Temple and Schur bounds for Fe₄ as a sulfide-bridged chain

Site 1 is Fe³⁺ (s = 5/2); sites 2, 3, 4 are Fe²⁺ (s = 2). H = Σ J Sᵢ·Sⱼ over 3 bonds (model values, cm⁻¹):
J = 150 on 2–3, 3–4
J = 70 on 1–2
Bound E(S), the lowest energy of total spin S, and find the ground state's spin.

Bounds are rounded outwards (lower ones down, upper ones up), and the squared elements w and the terms of Schur's sum are rounded up. Errors and differences come from the printed numbers.

With S(…) summing spins, H is H₀ = 150 S(2,4)·S₃ plus V = 70 S₁·S₂. If S(2,4) and S(2,3,4) have spins a and b, H₀ has Kambe's levels ε = −75 a(a+1) + 75 b(b+1) − 450. Also 70 S₁·S₂ ≥ −70×2×(5/2 + 1) = −490.

By Weyl, a sector's nth level is at least its nth ε − 490; ρ is this bound for n = 2. Its first Kambe state has ⟨H⟩ = η ≥ E, where each bond of V adds J × projection factors × the dot product of the groups it joins. V's squared elements w to other states follow from 6j symbols, and only nonzero ones are listed. Temple gives E ≥ η − Σw/(ρ − η) if η < ρ. The Schur complement gives E ≥ L if L < ρ and Σ w/(ε − 490 − L) ≤ η − L.

S = 1/2, 9 multiplets: (a, b) = (4, 2) at ε = −1500, (4, 3) at −1050, (3, 2) at −900, (2, 2) at −450, …
  η = −1500 + 70×(5/6)×(−7) = −5725/3, between −1908.34 and −1908.33, and ρ = −1540.
  To (4, 3) at −1050: w = 70²×25/72 < 1702
  To (3, 2) at −900: w = 70²×7/4 = 8575
  To (3, 3) at −450: w = 70²×1/168 < 29.17
  Temple: E ≥ −1908.34 − 10306.17/368.33 ≥ −1936.4.
  Schur: L = −1928.7 works, as 1702/388.7 + 8575/538.7 + 29.17/988.7 ≤ 4.38 + 15.92 + 0.03 = 20.33 ≤ 20.36.

S = 3/2, 15 multiplets: (a, b) = (4, 2) at ε = −1500, (3, 1) at −1200, (4, 3) at −1050, (3, 2) at −900, …
  η = −1500 + 70×(5/6)×(−11/2) = −10925/6, between −1820.84 and −1820.83, and ρ = −1690.
  To (3, 1) at −1200: w = 70²×81/40 = 9922.5
  To (4, 3) at −1050: w = 70²×80/63 < 6223
  To (3, 2) at −900: w = 70²×121/112 < 5294
  To (3, 3) at −450: w = 70²×16/735 < 106.7
  Temple: E ≥ −1820.84 − 21546.2/130.83 ≥ −1985.6.
  Schur: L = −1896.9 works, as 9922.5/206.9 + 6223/356.9 + 5294/506.9 + 106.7/956.9 ≤ 47.96 + 17.44 + 10.45 + 0.12 = 75.97 ≤ 76.06.

S = 5/2, 18 multiplets: (a, b) = (4, 2) at ε = −1500, (3, 1) at −1200, (4, 3) at −1050, (2, 0) at −900, …
  η = −1500 + 70×(5/6)×(−3) = −1675, and ρ = −1690.
  To (3, 1) at −1200: w = 70²×144/35 = 20160
  To (4, 3) at −1050: w = 70²×135/56 < 11813
  To (3, 2) at −900: w = 70²×9/28 = 1575
  To (3, 3) at −450: w = 70²×81/1960 = 202.5
  Temple fails, as η ≥ ρ.
  Schur: L = −1846.3 works, as 20160/156.3 + 11813/306.3 + 1575/456.3 + 202.5/906.3 ≤ 128.99 + 38.57 + 3.46 + 0.23 = 171.25 ≤ 171.3.

S = 7/2, 18 multiplets: (a, b) = (4, 2) at ε = −1500, (3, 1) at −1200, (4, 3) at −1050, (3, 2) at −900, …
  η = −1500 + 70×(5/6)×(1/2) = −8825/6, between −1470.84 and −1470.83, and ρ = −1690.
  To (3, 1) at −1200: w = 70²×243/56 < 21263
  To (4, 3) at −1050: w = 70²×200/63 < 15556
  To (3, 2) at −900: w = 70²×1/112 = 43.75
  To (3, 3) at −450: w = 70²×8/147 < 266.7
  Temple fails, as η ≥ ρ.
  Schur: L = −1778.1 works, as 21263/88.1 + 15556/238.1 + 43.75/388.1 + 266.7/838.1 ≤ 241.36 + 65.34 + 0.12 + 0.32 = 307.14 ≤ 307.26.

Diagonalization certifies −1922.4767 ≤ E(1/2) ≤ −1922.4766. Errors from that upper end, relative to η − E ≈ −1908.33 + 1922.4766 = 14.1466, with Schur and Ritz keeping the lowest Kambe states exactly:
  Weyl: ≥ −1990 (477%)
  Temple: ≥ −1936.4 (98.4%)
  1 state: ≥ −1928.7 (44%), ≤ −1908.33 (100%)
  2 states: ≥ −1926.7 (30%), ≤ −1911.8 (75%)
  3 states: ≥ −1922.66 (1.3%), ≤ −1921.96 (3.7%)
  5 states: ≥ −1922.4809 (0.030%), ≤ −1922.462 (0.10%)
Second-order perturbation theory, −1908.33 − 1702/450 − 8575/600 − 29.17/1050 ≈ −1926.4, is too low by 28% of η − E.

For other spins Weyl gives E(9/2) ≥ −1990 from (4, 2), E(11/2) ≥ −1540 from (4, 3), E(13/2) ≥ −940 from (4, 4), and no less for the rest. Schur improves that to E(9/2) ≥ −1578.6. So S = 1/2 is lowest, by between −1896.9 + 1922.4766 = 25.5766 and −1820.83 + 1922.4767 = 101.6467 cm⁻¹.